Bose–Hubbard model on the star lattice at filling 3

Each site of the infinite star lattice (the 3.12.12 tiling, whose triangles are joined by link bonds) holds any number of bosons, n = b†b. A site has 2 triangle bonds and 1 link bond.
H = −Σ_triangle K_ij − ½ Σ_link K_ij + Σ u_i, with K_ij = b_i†b_j + h.c. and u = 3n(n − 1).
Bound e, the lowest energy per site at mean density ⟨n⟩ = 3.

Bounds and percentage ranges are rounded outwards (lower ends down, upper ends up). Gaps and other percentages come from the printed numbers.

Anderson's bound writes H as a sum of overlapping cluster Hamiltonians h, each at least its lowest level. A chemical potential handles the density: replacing u by v = u − 12n shifts e by −36. Each h conserves N = Σ n, so small N can be diagonalized (levels at or near the minimum are rounded down, to certified floors). For the tail of large N, h is bounded by a sum of one-site floors, since ±K_ij ≤ n_i + n_j.
A triangle bond has h = −K₁₂ + 0.4(v₁ + v₂). On |3, 3⟩, |4, 2⟩, |5, 1⟩, |6, 0⟩ (symmetrized) it is [−14.4, −2√6, 0, 0; −2√6, −12, −√10, 0; 0, −√10, −4.8, −√6; 0, 0, −√6, 7.2]. For N = 0…7 the lowest levels are 0, −5.8, −10.732, −14.416, −16.98, −18.344, −18.539, −17.541. For whole n the floor is 1.2n² − 7n ≥ 2n − 16.8 on each end, so h ≥ 2N − 33.6, which is at least −17.6 from N = 8 on.
A link bond has 1/2 times the h of a triangle bond.
So e ≥ 36 − 18.539 + 1/2 × (−9.2695) ≥ 12.826.

For the star of bonds around a site, let h be 0.62u − 8.32n at the centre, plus the mean of 0.34u − 4.14n − K over its 2 triangle neighbours, plus 0.04u − 0.39n − 0.25K for its link neighbour. For N = 0…15 the lowest levels are 0, −8.407, −13.305, −16.176, −18.592, −20.555, −22.058, −23.155, −23.917, −24.469, −24.839, −25.038, −25.069, −24.936, −24.64, −24.182, and none is below −23.565 from there to N = 18. For whole n the floor is 1.86n² − 11.43n ≥ n − 20.55 on the centre, 0.51n² − 3.08n ≥ n − 8.16 on each of 2 tips and 0.12n² − 0.76n ≥ n − 6.44 on one tip, so h ≥ N − 43.31, which is at least −24.31 from N = 19 on. The stars add up to H with u replaced by u − 12.85n, so e ≥ 38.55 − 25.069 ≥ 13.481.

Trial states bound e from above. The best Gutzwiller product of one-site states that was found has probabilities P(0), P(1), … ≈ <0.001, 0.022, 0.241, 0.484, 0.220, 0.031, 0.002, <0.001, … with |⟨b⟩| = 1.55. From its unrounded amplitudes, on-site energy 20.0759 and hopping −6.0267 give e ≤ 14.050. Products of clusters of 2 sites, holding 1/3 of the triangle bonds and 1/3 of the link bonds, give 13.985. Those of 3 sites, holding all the triangle bonds, give 13.788.

In the table, a cluster's bonds first have equal weights within a class, each with its share of its ends. Then each u, n and bond gets its own weight. The chemical potential is optimized for every entry. Sectors up to the listed N (lower for a row's smaller clusters) are certified one by one, on symmetric states, which hold the lowest level by Perron–Frobenius. A double star is a bond and every bond that touches it. A star's rim is the bonds among its tips. 'With all neighbours' adds every adjacent site, and all bonds among them. Gaps from the reweighted bounds to 13.788 are relative to T = 6.15, the size of the hopping energy in the cluster product.
clusters | sites | N ≤ | states in the largest sector | e ≥ (equal) | e ≥ (reweighted) | gap | seconds
bonds | 2, 2 | 24 | 13 | 12.826 | 12.826 | 16% | 0.2
triangles + link bonds | 3, 2 | 13 | 21 | 13.194 | 13.199 | 9.6% | 0.1
stars | 4 | 20 | 946 | 13.459 | 13.484 | 4.9% | 2
stars with their rims | 4 | 20 | 946 | 13.461 | 13.493 | 4.8% | 1
double stars | 5, 6 | 30 | 46956 | 13.550 | 13.598 | 3.1% | 28
triangles with all neighbours | 6 | 30 | 54857 | 13.595 | 13.603 | 3.0% | 30
bonds with all neighbours | 5, 6 | 30 | 46956 | 13.541 | 13.599 | 3.1% | 30

Once averaged over the lattice's symmetries, a state has the same ⟨n⟩, ⟨u⟩ and ⟨K⟩ throughout each class, and reweighting exploits that. The optimum of the equally weighted triangles with all neighbours has these uncertified averages:
part | averages | its best share of the class's u or K
α: 3 sites of degree 3 | ⟨n⟩ = 3.00, ⟨u⟩ = 19.90 | 0.94
β: 3 sites of degree 1 | ⟨n⟩ = 3.00, ⟨u⟩ = 19.51 | 0.06
3 triangle bonds α–α | ⟨K⟩ = 5.11 | 1.00
3 link bonds α–β | ⟨K⟩ = 4.61 | 1.00
After reweighting, ⟨u⟩ = 19.86 on sites, ⟨K⟩ = 5.08 on triangle bonds and ⟨K⟩ = 4.72 on link bonds. Leaving the weights of n or of u unoptimized gives 13.597 or 13.595. With all weights free, also making equivalent sites agree on every P(n) up to n = 6 adds nothing visible. At the reweighted optimum (13.603) the 6-site cluster has N = 18, and P(n) ≈ <0.001, 0.018, 0.229, 0.512, 0.217, 0.023, 0.001, <0.001, … on a site of degree 3, against <0.001, 0.020, 0.234, 0.501, 0.218, 0.026, 0.001, <0.001, … in the cluster product. Thus 13.603 ≤ e ≤ 13.788, and the Gutzwiller bound is too high by 4.2% to 7.3% of T.

With the hopping scaled by s, using reweighted stars with their rims:
s | e ≥ | Gutzwiller e ≤ | its largest |⟨b⟩|
1/4 | 17.609 (limited by the tail) | 17.878 | 1.04
1/2 | 16.466 | 16.848 | 1.41
3/4 | 15.037 | 15.513 | 1.50
5/4 | 11.883 | 12.510 | 1.58
3/2 | 10.230 | 10.918 | 1.61
2 | 6.833 | 7.625 | 1.64
As e is concave in s, the true hopping energy at s = 1 is at least (6.833 − 13.788)/1 = −6.955 and at most (13.788 − 16.466)/0.5 = −5.356.